A few dressed operators in place of all of T1 and T2: 6 electrons in 7 orbitals of the molecule [OH][Be][SH] with its Be–S bond stretched to 4.10 Å

The molecule BeH₂OS (SMILES [OH][Be][SH]), with its Be–S bond stretched from 1.93 to 4.10 Å. It lies in the xy plane. Bond lengths in Å: S–H5 1.32. We keep 6 electrons in 7 atom-centred combinations of RHF/cc-pVDZ orbitals, and freeze the other 24. They are 1 = sp(S→H5), 2 = s(H5), 3 = sp(Be→S), 4 = p(S→Be), 5 = pz(S), 6 = px(Be), 7 = pz(Be).

H = Σ h_pq E_pq + ½ Σ (pq|rs)(E_pq E_rs − δ_qr E_ps), where E_pq = a_p†a_q + b_p†b_q, and a and b annihilate up and down electrons. Our bounds are for this finite model, defined by these rounded integrals, with h_pq = h_qp, (pq|rs) = (qp|rs) = (rs|pq) and all others zero. All energies are in millihartree.
h11 = −2433, h22 = −2088, h33 = −1068, h44 = −2160, h55 = −2167, h66 = −713, h77 = −713, h12 = −391, h13 = 2, h14 = −44, h23 = 1, h24 = −7, h26 = −2, h34 = −6, h36 = 4, h46 = 1, h57 = −4
(11|11) = 598, (11|22) = 435, (11|33) = 154, (11|44) = 447, (11|55) = 455, (11|66) = 123, (11|77) = 123, (22|22) = 787, (22|33) = 138, (22|44) = 315, (22|55) = 322, (22|66) = 114, (22|77) = 113, (33|33) = 411, (33|44) = 173, (33|55) = 154, (33|66) = 333, (33|77) = 333, (44|44) = 455, (44|55) = 405, (44|66) = 135, (44|77) = 135, (55|55) = 461, (55|66) = 123, (55|77) = 123, (66|66) = 365, (66|77) = 330, (77|77) = 365
(12|12) = 17, (14|14) = 42, (15|15) = 44, (24|24) = 4, (25|25) = 4, (34|34) = 2, (36|36) = 52, (37|37) = 52, (45|45) = 26, (67|67) = 18
(11|12) = 28, (11|14) = 6, (11|16) = 2, (11|23) = −2, (11|24) = −1, (11|26) = 1, (11|34) = −8, (11|57) = −1, (22|12) = 35, (22|14) = 5, (22|16) = 1, (22|23) = −6, (22|24) = −7, (22|26) = 1, (22|34) = −2, (22|36) = −5, (22|46) = −1, (33|12) = −1, (33|13) = 1, (33|14) = 6, (33|24) = 4, (33|34) = −6, (33|57) = −1, (44|12) = 1, (44|14) = 10, (44|16) = 1, (44|23) = −1, (44|24) = 1, (44|34) = −5, (44|36) = 1, (55|12) = 2, (55|14) = 3, (55|16) = 1, (55|23) = −1, (55|34) = −6, (55|36) = 1, (55|57) = −1, (66|13) = 1, (66|14) = 4, (66|16) = 1, (66|24) = 3, (66|34) = −7, (66|36) = 1, (66|57) = −2, (77|13) = 1, (77|14) = 4, (77|24) = 3, (77|34) = −7, (77|57) = −2
(12|14) = 2, (12|24) = −1, (12|36) = −1, (13|14) = −2, (14|23) = 1, (14|24) = 2, (14|34) = 2, (14|36) = −2, (15|25) = 2, (15|37) = 1, (15|45) = 3, (25|37) = 1, (35|45) = −1, (36|46) = −2, (37|45) = 2, (37|47) = −2

Can we bound the energy E of the lowest singlet to within 0.1 with a few well-chosen sums of cubic operators? The variational 2-RDM (two-electron reduced density matrix) lower bound, or bootstrap, is a semidefinite program. Its unknowns are the one- and two-body moments (expectation values), and it minimizes ⟨H⟩ under conditions that the true state meets. The moments that it finds, the minimizer, need not be those of any state. They can be taken real, and averaged over spin rotations and the changes of orbitals' signs that leave H unchanged. We start with the sum rules ⟨N⟩ = 6, ⟨E_pq N⟩ = 6⟨E_pq⟩ and ⟨S²⟩ = 0, and with ⟨O†O⟩ ≥ 0 for every O that removes two electrons (the P condition), adds two (Q) or moves one (G). The three-index conditions T1 and T2 are large, so we impose them only on a few chosen operators, such as eigenvectors of their matrices at the current minimizer. Each can give a separate inequality, or a row of a small matrix, which covers their combinations too. At each step we try further conditions, shortlist them by their results, and from that list keep the cheapest that meets the target, or else the cheapest that gains at least two thirds as much as the best.

For orbital 1, say, α1 = a1†a1, β1 = b1†b1, α1′ = 1 − α1, n1 = E11, m1 = 2 − n1, q1 = n1 − 1, S1 is its spin, and z1, s1 and d1 project on zero, single and double occupation. A configuration lists the number of electrons in each orbital. The upper bound comes from a trial state, here the lowest singlet eigenvector, at −7992.132. Its main configurations, with their weights rounded down, are 1111200 52.0%, 2011200 22.8%, 0211200 14.4%, 1102200 5.3%, 2002200 2.0%, 0202200 1.7%. Numbers are computed in floating point unless they are called proved. Proved bounds are rounded outwards. Unproved energies and gains can be off by 1 in their last digit, as we round them so that they add up. Working uses the printed numbers, an expectation value given without working uses the unrounded moments, and a 0 may be a small number rounded.

Step 1. P, Q and G give −7993.754, which leaves a gap of 1.622. We show a few of the moments, rounded, in units of 10⁻⁴. We mostly pick ones that differ a lot from the trial state's, or that a test below depends on.
moment | meaning | trial state | minimizer
S1·S2 | spin correlation of sp(S→H5) and s(H5) | −4352 | −4385
S1·S3 | spin correlation of sp(S→H5) and sp(Be→S) | −234 | −346
S1·S4 | spin correlation of sp(S→H5) and p(S→Be) | 217 | 334
S2·S3 | spin correlation of s(H5) and sp(Be→S) | 212 | 327
S2·S4 | spin correlation of s(H5) and p(S→Be) | −231 | −341
E43 | an electron from sp(Be→S) to p(S→Be) | 5484 | 5505
E15² | a pair from pz(S) to sp(S→H5) | −138 | −301
Against the trial state, the minimizer changes the terms of H that move no electrons by −1.66. Among the others, it saves most on moving a pair from pz(S) to sp(S→H5) (−0.72).

Erdahl's T1 condition is ⟨O†O + OO†⟩ ≥ 0 for any sum O of products of three annihilators. The three-body terms cancel. T2 is like T1, but for products of a creator followed by two annihilators.
We count one eigenvector for each spin multiplet, and mark the quartets with a star. T1's lowest eigenvalues are −36, −27, −22, −13, −12, −12, −9.2, −8.3, −3.0, −1.6, −1.6. T2's lowest eigenvalues are −63, −49, −45, −42, −39, −35*, −35, −32, −31*, −28*, −27. The lowest eigenvector of T2 begins 0.33 a2†a3b2 − 0.31 a2†a3b1 − 0.29 a1†a4b1 − 0.28 a1†a3b2 + 0.27 a1†a4b2. These terms carry 44% of its weight, and on their own give ⟨O†O + OO†⟩ = 313, so the small terms are what makes it negative.

To find the numbered tests, we scan thousands of simple three-index inequalities at the minimizer, and pick a few that it breaks, favouring short ones with a large estimated gain.

(1) This tests the spins and occupations of sp(S→H5), s(H5) and sp(Be→S) with the T2 operators u = b1†a1a2, v = b2†a1a2 and w = b3†a2a3, writing (u,v) for ⟨u†v + vu†⟩.
(u,u) = ⟨α1β1′α2 + α1′β1α2′⟩ = ⟨½ s1 + ⅔ S1·S2⟩ = ½(5857) + ⅔(−4385) ≈ 5.2
(v,v) = ⟨α1α2β2′ + α1′α2′β2⟩ = ⟨½ s2 + ⅔ S1·S2⟩ = ½(5861) + ⅔(−4385) ≈ 7.2
(w,w) = ⟨α2α3β3′ + α2′α3′β3⟩ = ⟨½ s3 + ⅔ S2·S3⟩ = ½(8946) + ⅔(327) = 4691
(u,v) = ⟨b2†b1 − b2†b1α1 − b2†b1α2⟩ = ⟨−½ E21n2 + ½ E21m1⟩ = −½(4351) + ½(4361) = 5
(u,w) = ⟨a1†b3†b1a3⟩ = ⟨−⅔ S1·S3⟩ = −⅔(−346) ≈ 231
(v,w) = ⟨a3†b2†b3a1⟩ = ⟨⅙ E21 + ⅙ E21q3 + ⅓ E31E23⟩ = ⅙(9764) + ⅙(−810) + ⅓(−4522) = −15
For O = 20u − 8v − w, (O,O) = 400(5.2) + 64(7.2) + 4691 − 320(5) − 40(231) + 16(−15) ≈ −3848, which is impossible. The trial state gives 2802.

T2′ extends T2 by letting each of its two squares add its own single annihilators, on any of the same orbitals, to O. Three sets in braces give the orbitals for each of O's three factors. Eigenvectors halfway to the trial state are taken at the mean of its moments and the minimizer's.
A condition's cost is its number of Lagrange multipliers: one for an equation or inequality, and r(r + 1)/2 for each spin block with r rows, which makes 3724 for P, Q and G. Its gain is the rise in the bound when we add it and solve again.
To search for good orbitals for a type of condition, we estimate the gains of many choices, solve with up to three of the most promising, and list the best. Other candidates may just take the orbitals of a numbered test. In all we solve with 12 conditions, and list 11.
condition | cost | gain
(1) with any coefficients | 6 | 0.324
9 lowest T1 eigenvectors as separate inequalities | 9 | 0.729
9 lowest T2 eigenvectors as separate inequalities | 9 | 0.701
18 lowest T1 eigenvectors as separate inequalities | 18 | 0.729
9 lowest T2 eigenvectors as one matrix | 31 | 0.795
9 lowest T2 eigenvectors halfway to the trial state as one matrix | 31 | 0.890
9 lowest T1 eigenvectors as one matrix | 45 | 0.911
9 lowest T1 eigenvectors halfway to the trial state as one matrix | 45 | 1.144
18 lowest T2 eigenvectors as one matrix | 115 | 0.909
T2 on {1,2,4}†{3}{1,2,3} | 141 | 0.937
T2′ on the commutators [H, a_p] | 231 | 0.000
We keep the 9 lowest T2 eigenvectors halfway to the trial state as one matrix, and the gap falls to 0.732.

Step 2.
moment | meaning | trial state | minimizer
m5 | holes in pz(S) | 19 | 152
z5 | pz(S) empty | 4 | 14
S3·S5 | spin correlation of sp(Be→S) and pz(S) | 0 | −98
E15² | a pair from pz(S) to sp(S→H5) | −138 | −251
E25² | a pair from pz(S) to s(H5) | −172 | −316

T1's lowest eigenvalues are −13, −13, −12, −9.6, −5.9, −4.7, −3.5, −2.3, −1.3*, −1.1*, −1.0. T2's lowest eigenvalues are −27, −26, −22, −22, −21*, −18, −18*, −17, −16, −14, −13. The lowest eigenvector of T2 begins 0.41 b1†b5b3 + 0.41 b2†b5b3 + 0.33 a5†b3a1 + 0.33 a5†b3a2 + 0.22 a2†b5a3. These terms carry 60% of its weight, and on their own give ⟨O†O + OO†⟩ = 89.

(2) This tests the spins and occupations of sp(Be→S), pz(S) and pz(Be) with the T2 operators u = b5†a3a5 and v = b7†a3a7.
(u,u) = ⟨α3α5β5′ + α3′α5′β5⟩ = ⟨½ m5 − z5 + ⅔ S3·S5⟩ = ½(152) − 14 + ⅔(−98) ≈ −3.3, which is already impossible
(v,v) = ⟨α3α7β7′ + α3′α7′β7⟩ = ⟨½ n7 − d7 + ⅔ S3·S7⟩ = ½(14) − 1 + ⅔(1) ≈ 6.7
(u,v) = ⟨−a5†b7†b5a7⟩ = ⟨⅔ S5·S7⟩ = ⅔(−10) ≈ −6.7
For O = u + v, (O,O) = −3.3 + 6.7 + 2(−6.7) = −10, which is impossible. The trial state gives 0.

We solve with 12 conditions, and list 10.
condition | cost | gain
(2) alone | 1 | 0.144
9 lowest T1 eigenvectors as separate inequalities | 9 | 0.185
9 lowest T2 eigenvectors as separate inequalities | 9 | 0.261
9 lowest T2 eigenvectors as one matrix | 31 | 0.281
9 lowest T1 eigenvectors as one matrix | 37 | 0.255
9 lowest T1 eigenvectors halfway to the trial state as one matrix | 37 | 0.374
T1 on {2,5}{2,5}{1,2,4} | 58 | 0.174
18 lowest T1 eigenvectors as one matrix | 106 | 0.266
18 lowest T2 eigenvectors as one matrix | 106 | 0.331
9 lowest T2 eigenvectors in one matrix with those kept | 115 | 0.305
We keep the 9 lowest T2 eigenvectors as separate inequalities, and the gap falls to 0.471.

Step 3. The unit is now 10⁻⁵.
moment | meaning | trial state | minimizer
z5 | pz(S) empty | 38 | 73
S1·S3 | spin correlation of sp(S→H5) and sp(Be→S) | −2344 | −1909
S2·S4 | spin correlation of s(H5) and p(S→Be) | −2310 | −1868
S3·S5 | spin correlation of sp(Be→S) and pz(S) | −4 | −114
E21 | an electron from sp(S→H5) to s(H5) | 97790 | 97820

T1's lowest eigenvalues are −67, −45, −38, −30, −23, −21, −18, −13, −11*, −6.4, −6.3. T2's lowest eigenvalues are −111, −109, −79*, −76, −75, −72, −67, −65, −55*, −55, −52. The lowest eigenvector of T2 begins 0.31 a1†a4b1 + 0.26 a1†a4b2 + 0.25 a4†b3a3 − 0.25 b2†b2b1 + 0.25 a2†a4b1. These terms carry 35% of its weight, and on their own give ⟨O†O + OO†⟩ = 5359.

(3) This tests the spins and occupations of sp(Be→S), pz(S) and pz(Be) with the T2 operators u = b5†a3a5, v = b7†a3a7 and w = b6†a3a6.
(u,u) = ⟨α3α5β5′ + α3′α5′β5⟩ = ⟨½ m5 − z5 + ⅔ S3·S5⟩ = ½(401) − 73 + ⅔(−114) = 51.5
(v,v) = ⟨α3α7β7′ + α3′α7′β7⟩ = ⟨½ n7 − d7 + ⅔ S3·S7⟩ = ½(138) − 4 + ⅔(6) = 69
(w,w) = ⟨α3α6β6′ + α3′α6′β6⟩ = ⟨½ n6 − d6 + ⅔ S3·S6⟩ = ½(15) − 3 + ⅔(0) = 4.5
(u,v) = ⟨−a5†b7†b5a7⟩ = ⟨⅔ S5·S7⟩ = ⅔(−101) ≈ −67
(u,w) = ⟨−a5†b6†b5a6⟩ = ⟨⅔ S5·S6⟩ = ⅔(−3) = −2
(v,w) = ⟨−a6†b7†b6a7⟩ = ⟨⅔ S6·S7⟩ = ⅔(0) = 0
For O = 2u + 2v + w, (O,O) = 4(51.5) + 4(69) + 4.5 + 8(−67) + 4(−2) + 4(0) = −57.5, which is impossible. The trial state gives 4.7.

We solve with 11 conditions, and list 10.
condition | cost | gain
(3) with any coefficients | 6 | 0.013
9 lowest T1 eigenvectors as separate inequalities | 9 | 0.051
9 lowest T2 eigenvectors as separate inequalities | 9 | 0.072
18 lowest T1 eigenvectors as separate inequalities | 18 | 0.052
7 lowest T1 eigenvectors halfway to the trial state as one matrix | 28 | 0.130
9 lowest T2 eigenvectors as one matrix | 31 | 0.089
9 lowest T2 eigenvectors halfway to the trial state as one matrix | 31 | 0.106
9 lowest T1 eigenvectors as one matrix | 37 | 0.105
9 lowest T2 eigenvectors in one matrix with those kept | 252 | 0.181
T2 on {2,3,4}†{1,2}{2,3} | 276 | 0.059
We keep the 7 lowest T1 eigenvectors halfway to the trial state as one matrix, and the gap falls to 0.341.

Step 4.
moment | meaning | trial state | minimizer
z5 | pz(S) empty | 38 | 62
S1·S3 | spin correlation of sp(S→H5) and sp(Be→S) | −2344 | −1736
S2·S4 | spin correlation of s(H5) and p(S→Be) | −2310 | −1706
S3·S5 | spin correlation of sp(Be→S) and pz(S) | −4 | −172
E21 | an electron from sp(S→H5) to s(H5) | 97790 | 97838
Against the trial state, the minimizer changes the terms of H that move no electrons by +0.11. Among the others, it saves most on moving an electron from sp(S→H5) to s(H5) (−0.37).

T1's lowest eigenvalues are −61, −37, −33, −28, −27, −24, −14, −12*, −10*, −7.9, −6.7. T2's lowest eigenvalues are −92, −90, −81, −66, −62, −59*, −57, −56*, −52, −51*, −50.

(4) This tests the spins and occupations of sp(Be→S), pz(S) and pz(Be) with the T2 operators u = b5†a3a5, v = b7†a3a7 and w = b5†a2a5.
(u,u) = ⟨α3α5β5′ + α3′α5′β5⟩ = ⟨½ m5 − z5 + ⅔ S3·S5⟩ = ½(449) − 62 + ⅔(−172) ≈ 48
(v,v) = ⟨α3α7β7′ + α3′α7′β7⟩ = ⟨½ n7 − d7 + ⅔ S3·S7⟩ = ½(142) − 4 + ⅔(5) ≈ 70
(w,w) = ⟨α2α5β5′ + α2′α5′β5⟩ = ⟨½ m5 − z5 + ⅔ S2·S5⟩ = ½(449) − 62 + ⅔(5) ≈ 166
(u,v) = ⟨−a5†b7†b5a7⟩ = ⟨⅔ S5·S7⟩ = ⅔(−103) ≈ −69
(u,w) = ⟨−a3†a2α5′ + a3†a2β5′⟩ = ⟨⅙ E32m5 − ⅓ E35E52⟩ = ⅙(−17) − ⅓(50) = −19.5
(v,w) = 0
For O = 14u + 12v + w, (O,O) = 196(48) + 144(70) + 166 + 336(−69) + 28(−19.5) + 24(0) = −4076, which is impossible. The trial state gives 217.

We solve with 11 conditions, and list 10.
condition | cost | gain
(4) with any coefficients | 6 | 0.011
9 lowest T1 eigenvectors as separate inequalities | 9 | 0.085
9 lowest T2 eigenvectors as separate inequalities | 9 | 0.090
18 lowest T1 eigenvectors as separate inequalities | 18 | 0.085
9 lowest T1 eigenvectors as one matrix | 31 | 0.094
9 lowest T2 eigenvectors as one matrix | 31 | 0.115
9 lowest T1 eigenvectors in one matrix with those kept | 108 | 0.130
18 lowest T2 eigenvectors as one matrix | 115 | 0.126
T2 on {1,2}†{1,2}{3,4} | 172 | 0.041
9 lowest T2 eigenvectors in one matrix with those kept | 252 | 0.171
We keep the 9 lowest T2 eigenvectors as one matrix, and the gap falls to 0.226.

Step 5.
moment | meaning | trial state | minimizer
m5 | holes in pz(S) | 190 | 447
S3·S5 | spin correlation of sp(Be→S) and pz(S) | −4 | −158
S5·S7 | spin correlation of pz(S) and pz(Be) | −85 | −111
E21 | an electron from sp(S→H5) to s(H5) | 97790 | 97801
E15² | a pair from pz(S) to sp(S→H5) | −1375 | −1546

T1's lowest eigenvalues are −40, −18, −16, −14, −14, −8.6, −6.9, −6.2, −4.9*, −4.7, −4.5. T2's lowest eigenvalues are −54, −50, −45, −41, −34, −33*, −32, −27, −26*, −25, −24. The lowest eigenvector of T2 begins 0.59 a4†b3a3 + 0.20 b3†b3b1 + 0.19 a2†b3a3 − 0.18 b2†b2b1 + 0.18 a4†b4a1. These terms carry 49% of its weight, and on their own give ⟨O†O + OO†⟩ = 6986.

(5) This tests the spins and occupations of sp(Be→S), pz(S) and pz(Be) with the T2 operators u = b5†a3a5, v = b7†a3a7 and w = b2†a3a4.
(u,u) = ⟨α3α5β5′ + α3′α5′β5⟩ = ⟨½ m5 − z5 + ⅔ S3·S5⟩ = ½(447) − 55 + ⅔(−158) ≈ 63
(v,v) = ⟨α3α7β7′ + α3′α7′β7⟩ = ⟨½ n7 − d7 + ⅔ S3·S7⟩ = ½(151) − 4 + ⅔(5) ≈ 75
(w,w) = ⟨β2′α3α4 + β2α3′α4′⟩ = ⟨¼ − ¼ q2q3 − ¼ q2q4 + ¼ q3q4 + ⅓ S2·S3 + ⅓ S2·S4 + ⅓ S3·S4⟩ = 25000 − ¼(−23) − ¼(−35) + ¼(−10393) + ⅓(2117) + ⅓(−2286) + ⅓(−66816) ≈ 88
(u,v) = ⟨−a5†b7†b5a7⟩ = ⟨⅔ S5·S7⟩ = ⅔(−111) = −74
(u,w) = ⟨−a4†b5†b2a5⟩ = ⟨⅙ E42m5 − ⅓ E45E52⟩ = ⅙(−12) − ⅓(43) ≈ −16.3
(v,w) = ⟨−a4†b7†b2a7⟩ = ⟨−⅙ E42n7 − ⅓ E72E47⟩ = −⅙(29) − ⅓(−18) ≈ 1.2
For O = 5u + 5v + w, (O,O) = 25(63) + 25(75) + 88 + 50(−74) + 10(−16.3) + 10(1.2) = −313, which is impossible. The trial state gives 48.

We solve with 12 conditions, and list 10.
condition | cost | gain
(5) alone | 1 | 0.004
9 lowest T1 eigenvectors as separate inequalities | 9 | 0.019
9 lowest T2 eigenvectors as separate inequalities | 9 | 0.031
9 lowest T2 eigenvectors halfway to the trial state as one matrix | 27 | 0.055
9 lowest T2 eigenvectors as one matrix | 31 | 0.049
9 lowest T1 eigenvectors as one matrix | 37 | 0.031
12 lowest T1 eigenvectors as one matrix | 67 | 0.035
9 lowest T1 eigenvectors in one matrix with those kept | 121 | 0.048
T1 on {2}{1,3,4,5}{1,2,3,4,5} | 231 | 0.022
9 lowest T2 eigenvectors in one matrix with those kept | 442 | 0.104
We keep the 9 lowest T2 eigenvectors in one matrix with those kept, and the gap falls to 0.122.

Step 6. The unit is now 10⁻⁶.
moment | meaning | trial state | minimizer
d7 | pz(Be) doubly occupied | 12 | 23
S1·S3 | spin correlation of sp(S→H5) and sp(Be→S) | −23443 | −25634
S2·S4 | spin correlation of s(H5) and p(S→Be) | −23101 | −25226
S5·S7 | spin correlation of pz(S) and pz(Be) | −853 | −990
E41 | an electron from sp(S→H5) to p(S→Be) | 22634 | 25500

T1's lowest eigenvalues are −138, −130, −114, −103, −68, −49, −43, −40, −26*, −23, −17. T2's lowest eigenvalues are −231, −196, −181, −172, −171*, −164*, −156, −145, −133, −125, −118. The lowest eigenvector of T2 begins 0.35 b3†b4b3 + 0.33 a3†b4a3 − 0.26 a3†a6b4 − 0.21 a2†a6b1 + 0.18 a6†b3a3. These terms carry 38% of its weight, and on their own give ⟨O†O + OO†⟩ = 117090.

(6) This tests a diagonal element of T2 on pz(S) and pz(Be), with u = b7†a5a7.
(u,u) = ⟨α5α7β7′ + α5′α7′β7⟩ = ⟨½ n7 − d7 + ⅔ S5·S7⟩ = ½(1344) − 23 + ⅔(−990) = −11, which is impossible. The trial state gives 3.6. Mixing in 11/14.6 ≈ 75% of the trial state would repair it, so alone it can close at most that much of the gap.

condition | cost | gain
lowest T2 eigenvector | 1 | 0.005
(6) alone | 1 | 0.000
9 lowest T1 eigenvectors as separate inequalities | 9 | 0.009
9 lowest T2 eigenvectors as separate inequalities | 9 | 0.017
12 lowest T1 eigenvectors as separate inequalities | 12 | 0.009
9 lowest T2 eigenvectors as one matrix | 31 | 0.021
9 lowest T1 eigenvectors as one matrix | 37 | 0.013
T2 on {1,2,4}†{3}{1,2} | 99 | 0.000
9 lowest T1 eigenvectors in one matrix with those kept | 121 | 0.023
9 lowest T2 eigenvectors in one matrix with those kept | 685 | 0.037
We keep the 9 lowest T1 eigenvectors in one matrix with those kept, and the gap falls to 0.099.

These six additions cost 662, and meet the target. Leaving out each addition in turn would lose 0.000, 0.000, 0.000, 0.000, 0.088 and 0.023. So step 1's addition, the costliest that the target can spare, could now be dropped, which would save 31 and leave a gap of 0.099. For comparison, P, Q and G would leave 0.268 with all of T1 at a cost of 6958, or 0.012 with all of T2′ at a cost of 74781.

For the conditions that we kept, the Lagrange multipliers write H as a constant plus terms with nonnegative expectation values (a sum-of-squares certificate, too long to print). Rounding them and the trial state, checking in exact arithmetic and rounding the result outwards proves −7992.232 ≤ E ≤ −7992.132.
Evaluating the certificate in the trial state shows where the remaining gap is, rounded so as to add up: 0.016 in P, 0.005 in Q, 0.027 in G, 0.035 in step 5's addition and 0.016 in step 6's addition. The other conditions have under 0.001 each.